³⁷Cl in the d5/2–s1/2–d3/2 shell model with a surface delta force

³⁷Cl is modelled as nine protons outside an inert ²⁸O core, in the finite basis of the orbits 0d5/2, 1s1/2 and 0d3/2 at ε = 0, 3.5 and 6 MeV. They interact only through the surface delta force −4πA δ(Ω₁₂), with all radial integrals set to 1 and A = 0.5 MeV. Bound the ground-state energy E, the lowest of 37 levels.

Bounds are rounded outwards (lower ones down, upper ones up). Gaps come from the printed numbers, and each set of other percentages is rounded to sum to 100%, counting any unlisted rest.

Diagonal elements of the interaction V, in MeV:
d5/2–d5/2, J = 0, 2, 4: −1.50, −0.34, −0.14
d5/2–s1/2, J = 2, 3: −0.60, 0
d5/2–d3/2, J = 1…4: 0, −0.17, 0, −0.57
s1/2–s1/2, J = 0: −0.50
s1/2–d3/2, J = 1, 2: 0, −0.40
d3/2–d3/2, J = 0, 2: −1.00, −0.20
Between J = 0 pairs in d5/2, s1/2, d3/2, V ≈ [−1.50, −0.87, −1.22; −0.87, −0.50, −0.71; −1.22, −0.71, −1.00].

Average over all determinants of (d5/2)⁶ (s1/2)² (d3/2)¹. Pair counts times means of the unrounded V are 15·(−0.300) for d5/2–d5/2, 12·(−0.250) for d5/2–s1/2, 6·(−0.250) for d5/2–d3/2, 1·(−0.500) for s1/2–s1/2 and 2·(−0.250) for s1/2–d3/2. With Σε = 13, this centroid, which E can't exceed, is about 3.00.

H is the sum over 36 pairs of V + (ε₁ + ε₂)/8, whose lowest eigenvalues are at least −2.495 (J = 0), −1.171 (J = 2), −0.310 (J = 4) and 0.166 (J = 2). So E ≥ 36·(−2.495) ≥ −89.82. By Sasaki's bound one pair state holds at most (9 − 1)/2 = 4 pairs, so filling the multiplets gives E ≥ 4·(−2.495) + 20·(−1.171) + 12·(−0.310) ≥ −37.12.

Minimizing ⟨H⟩ over two-body density matrices that obey necessary conditions gives a lower bound. Coupled to good angular momentum, the matrix has 30 entries. D, Q and G require ⟨O†O⟩ ≥ 0 for O = aa, a†a† and a†a, and T1 and T2 require ⟨O†O + OO†⟩ ≥ 0 for a†a†a† and a†a†a, in blocks labelled by the rank of O. Where a row's optimum clearly violates a block not yet imposed, one is named.
conditions | blocks, largest size | E ≥ | gap | violated eigenvalue | time
D | 5, 5 | −89.808 | 3087% | G(1): −7.3 | 10 ms
DQ | 10, 5 | 0.383 | 80% | G(1): −0.50 | 20 ms
DG | 11, 8 | 1.895 | 30% | Q(0): −0.16 | 30 ms
DQG | 16, 8 | 2.525 | 8.7% | T1(3/2): −0.060 | 40 ms
+T1 | 22, 10 | 2.678 | 3.6% | T2(5/2): −0.0049 | 60 ms
+T2 | 29, 32 | 2.734 | 1.8% | – | 0.1 s
From above, Hartree–Fock (40 ms) gives 2.967 and diagonalization (37 states, 4 ms) gives 2.787. So 2.734 ≤ E ≤ 2.787 MeV, with the lower bound from the +T2 row, whose own certificate isn't printed. Gaps to that upper bound are shares of 3.00 MeV, the depth of V's lowest eigenvalue.

In the trial state, the DQG certificate's squares make up its gap of 0.262 MeV (G 61%, D 21%, Q 18%). Of its 6 G blocks, these matter most. Listed, from unrounded values, are the lowest eigenvalue at the DQ optimum, the MeV lost if the block is dropped, its squares' value in the trial state, and the main transitions in its leading square.
block | eigenvalue | loss | value | transitions
(1) | −0.50 | 0.29 | 0.10 | 78% d5/2→d5/2, 16% d3/2→d5/2
(2) | −0.41 | 0.044 | 0.05 | 46% d3/2→d5/2, 36% s1/2→d5/2, 10% d3/2→s1/2
(3) | −0.50 | 0.011 | 0.01 | 68% s1/2→d5/2, 23% d5/2→d5/2, 9% d5/2→s1/2

The orbits' occupations (uncertified), and the number of pairs in the fullest J = 0 state, with I the total spin:
optimum | d5/2 | s1/2 | d3/2 | pairs | ⟨I²⟩
DQ | 5.68 | 1.32 | 2.00 | 3.20 | −10.8
DQG | 5.92 | 1.85 | 1.24 | 1.12 | 1.6
+T1 | 5.95 | 1.95 | 1.10 | 1.03 | 3.2
+T2 | 5.96 | 1.96 | 1.08 | 1.02 | 3.4
Hartree–Fock | 6.00 | 1.99 | 1.01 | 1.00 | 3.8
diagonalization | 5.98 | 1.97 | 1.06 | 1.01 | 3.8

With ⟨H⟩ ≤ 2.79 added, the last rung proves that the lowest state has, on average, 5.89 to 6.00 nucleons in d5/2, 1.89 to 2.00 in s1/2 and 1.02 to 1.18 in d3/2.